Weighted cluster bounds for the periodic Anderson model on the triangular lattice at n = 14/5

Spin-½ electrons move on an infinite two-dimensional lattice. Each site i also has a second orbital, labelled i′. The bond vectors, in the lattice basis, are (1,0), (0,1), (1,1). Each site has six bonds.

  H = −Σ_bonds t T_ij + Σ_sites [U₂ d_i′ + ε′ n_i′ − v T_ii′],

with T_ij = Σ_σ (c†_iσ c_jσ + h.c.), n_i = n_i↑ + n_i↓ and d_i = n_i↑ n_i↓. Here t = 1, U₂ = 2, ε′ = −1 and v = 0.5. There are n = 14/5 electrons per site, and e is the ground-state energy per site. How well do clusters of 2 to 4 sites, and stars, bound e from below?

Bounds are rounded outwards (lower ones down, upper ones up), and levels are rounded down unless marked “about”. Unless stated otherwise, gaps and percentages come from the printed numbers.

Single bonds. Sharing each site's terms equally among its bonds writes H as a sum of two-site operators h.
  3 per cell: h = −T_12 − (1/12)(T_11′ + T_22′) + (1/3)(d_1′ + d_2′) − (1/6)(n_1′ + n_2′). With N = 0 to 8 electrons the lowest levels are 0, −7/12 − (1/12)√26 ≥ −1.0083, −2.0165, −2.1880, −2.3458, −2.1880, −2.0165, −7/12 − (1/12)√26 ≥ −1.0083 and 0.
A bond holds N = 28/5 on average, and the cheapest mixture has N = 5 and 6, with weights 2/5 and 3/5, so e ≥ 3 × [2/5 × (−2.188) + 3/5 × (−2.0165)] = −6.2553.

Stars. Give each site its own terms, with μ = 0.9, and half of each of its bonds. Its neighbours then enter through a single orbital 2, with hopping ½√(Σt²).
  Σt² = 6 × 1², so h = −√1.5 T_12 − 0.5 T_11′ + 2 d_1′ − 1.9 n_1′ − 0.9 n_1, with lowest levels 0, −2.2595, −4.2657, −5.5294, −5.5042, −4.5578 and −3.6 for N = 0 to 6.
So e ≥ −5.5294 + 0.9 × 2.8 = −3.0094.

Upper bounds come from trial states. Uncorrelated sites, filled at random so as to minimize just the on-site terms, have energy about −1.2893. A Hartree–Fock state with no appreciable local spins and about equal densities on all sites gives e ≤ −2.4345. Separate strips holding 11/15 of the bonds, in matrix-product states of bond dimension 50, give e ≤ −2.1538. A gap is the distance from a lower bound to −2.4345, relative to the energy −1.2893 + 2.4345 = 1.1452 gained over the uncorrelated sites.

Anderson's clusters. Averaging a ground state over the lattice's symmetries keeps its energy and gives equivalent terms equal means. So if a cluster operator h has the same total coefficient, for each type of term, as one cell of H − μ Σ (n_i + n_i′), then e − 2.8μ = ⟨h⟩, which is at least the lowest level λ of h over all sectors of particle number and Sᶻ. Each bound has its own best μ, and a cluster's means refer to a mixture of the lowest states of h with the right density. The table gives the lower bound on e when each total is shared equally, and when the shares are optimized. Sites are named by position, so 10 is the site at (1,0).
row | sites | shape | bonds | largest sector | equal weights | optimized | gap | seconds
(a) | 00 01 11 | triangle | 3 | 400 | −3.7404 | −3.7404 | 114% | 0.1
(b) | 00 01 10 11 | two triangles | 5 | 4900 | −3.4359 | −3.2097 | 68% | 5
No row reaches the star bound.

Number the sites as listed, from 1. Row (b) has bonds 12 13 14 24 34. In its certificate, at μ = 1.63, h is the sum over rows of the coefficient times the average of the operators.
operators | equal share | mean at equal shares (uncertified) | optimized coefficient, rounded
T_ii′, total −0.5:
  T_11′, T_44′ | 1/2 | 0.69 | −0.04
  T_22′, T_33′ | 1/2 | 0.48 | −0.46
T_ij, total −3:
  T_12, T_13, T_24, T_34 | 4/5 | 0.94 | −2.38
  T_14 | 1/5 | 1.09 | −0.62
d_i′, total 2:
  d_1′, d_4′ | 1/2 | 0.90 | 0.32
  d_2′, d_3′ | 1/2 | 0.64 | 1.68
n_i′, total −2.63:
  n_1′, n_4′ | 1/2 | 1.90 | −0.38
  n_2′, n_3′ | 1/2 | 1.64 | −2.25
n_i, total −1.63:
  n_1, n_4 | 1/2 | 0.72 | −1.27
  n_2, n_3 | 1/2 | 1.34 | −0.36
With 0, 1, 2, … electrons the lowest levels are about 0.00, −2.04, −4.08, −5.26, −6.38, −6.89, −7.28, −7.47, −7.66, −7.71, −7.745, −7.773, −7.777, −7.778, −7.779, −7.15, −6.52. The proved minimum gives e ≥ −7.7786 + 1.63 × 2.8 = −3.2146. A separate certificate, not shown, has less rounded coefficients, and its own minimum over all particle numbers gives −3.2097. Equal weights let ⟨n_2⟩ exceed ⟨n_1⟩ by 0.62, and the optimum brings both to about 1.02.

Reweighting (b) gains 0.2262, or 23% of its gap at equal weights. By the unrounded bounds of separate runs, reweighting only n_i′ with n_i gives 92% of that gain, only T_ii′ with T_ij gives 17% and only d_i′ gives 8%. Reweighting all but n_i′ with n_i gives 33%, all but T_ii′ with T_ij gives 93% and all but d_i′ gives over 99%.

The gap 0.7752 of (b) splits among the terms of H by the difference of their uncertified means:
term | coefficient per site | mean in the bound | in the best trial state | part of the gap
T_ii′ | −0.5 | 0.7842 | 0.8367 | −0.026
T_ij | −3 | 0.8671 | 0.5947 | 0.817
d_i′ | 2 | 0.7820 | 0.7500 | −0.064
n_i′ | −1 | 1.7805 | 1.7321 | 0.048

Result: −3.0094 ≤ e ≤ −2.4345, a gap of 50%. The lower bound comes from the stars, as worked above.